First stop band for sound in a laminate of two layers

Longitudinal waves cross an infinite laminate of period 1, obeying −(p u′)′ = λ w u with λ = (2πν)². Its layers have thicknesses d = 0.5 and 0.5, moduli p = 2 and 1, and densities w = 3 and 3. Bound the frequencies ν₁ and ν₂ at the edges of the first gap.

Bounds are rounded outwards (lower ones down, upper ones up). Percentages come from the printed numbers, and those after “at least” are rounded down.

The edges are the two lowest antiperiodic eigenvalues λⱼ = 1/xⱼ, and by Hadamard's theorem the period's transfer matrix has (2 + tr T)/4 = Π(1 − λxⱼ). A layer with r = d/p, m = wd and φ² = λrm multiplies (u, pu′) by [[cos φ, r sin φ/φ], [−λm sin φ/φ, cos φ]]. The running product T is a power series with exact rational coefficients, shown here cut short and rounded:

through layer | r | m | T₁₁ | T₁₂ | T₂₁ | T₂₂
1 | 0.25 | 1.5 | 1 − 0.1875λ + 0.0058594λ² | 0.25 − 0.015625λ | −1.5λ + 0.09375λ² | 1 − 0.1875λ + 0.0058594λ²
2 | 0.5 | 1.5 | 1 − 1.3125λ + 0.24023λ² | 0.75 − 0.265625λ | −3λ + 1.125λ² | 1 − 0.9375λ + 0.16992λ²

The full, unrounded product has
(2 + tr T)/4 ≈ 1 − 0.5625 λ + 0.1025391 λ² − 0.007470703 λ³ + 0.0002915791 λ⁴ − 7.081032×10⁻⁶ λ⁵ + …

The xⱼ are the Green's operator's eigenvalues, all positive, and Newton's identities give its traces sₙ = Σ xⱼⁿ:
s₁ = Σr Σm/4 = 0.75×3/4 = 0.5625
s₂ ≈ 0.5625 s₁ − 0.1025391 × 2 ≈ 0.1113281
s₃ ≈ 0.5625 s₂ − 0.1025391 s₁ + 0.007470703 × 3 ≈ 0.02735592
s₄ ≈ 0.5625 s₃ − 0.1025391 s₂ + 0.007470703 s₁ − 0.0002915791 × 4 ≈ 0.007008176
s₅ ≈ 0.5625 s₄ − 0.1025391 s₃ + 0.007470703 s₂ − 0.0002915791 s₁ + 7.081032×10⁻⁶ × 5 ≈ 0.001840139

Since x₁ ≤ s₁, ν₁ ≥ 0.212 (Lyapunov, Krein). The ratio sₙ/sₙ₋₁ bounds x₁ from below, being a weighted mean of the xⱼ. Likewise the roots of (s₃ − xs₂)(s₅ − xs₄) = (s₄ − xs₃)² are Ritz values, and bound x₁ and x₂ from below. From these s₂ to s₅, x² − 0.412550x + 0.0384226 ≈ 0, so x₁ ≥ 0.27051 and x₂ ≥ 0.142. Each leaves less of s₅ for the other: x₁⁵ + x₂⁵ ≤ s₅, with x₂ ≤ x₁, gives x₁ ≤ 0.28197 and x₂ ≤ 0.209. The exact traces confirm all four. Without rounding, in terms of ν = 1/(2π√x), and ending at other traces, against a true gap of about 0.0715188 (uncertified, from the roots of 2 + tr T):

last trace | ν₁ | ν₂ | share of the gap proved
1 | ≥ 0.212 | ≥ 0.300 | none
2 | [0.275, 0.358] | ≥ 0.327 | none
3 | [0.289, 0.322] | ≥ 0.330 | 11.2%
4 | [0.295, 0.314] | [0.335, 0.785] | 29.4%
5 | [0.2997, 0.3061] | [0.348, 0.423] | 58.6%
6 | [0.30182, 0.30267] | [0.366, 0.380] | 88.6%
7 | [0.302128, 0.302208] | [0.3725, 0.3745] | 98.3%
8 | [0.3021577, 0.3021649] | [0.37352, 0.37379] | 99.8%
9 | [0.3021603, 0.3021611] | [0.373658, 0.373695] | 99.97%

Nine traces take 19 ms and forbid 0.3021611 < ν < 0.373658, a band 21% as wide as its central frequency. By their upper bounds, the two edges supply at least 49% and 32% of s₁, and 78% and 21% of s₃. The travel time is Σ√(rm) ≈ 0.612 + 0.866, so Bragg's condition gives ν ≈ 0.338, inside the gap.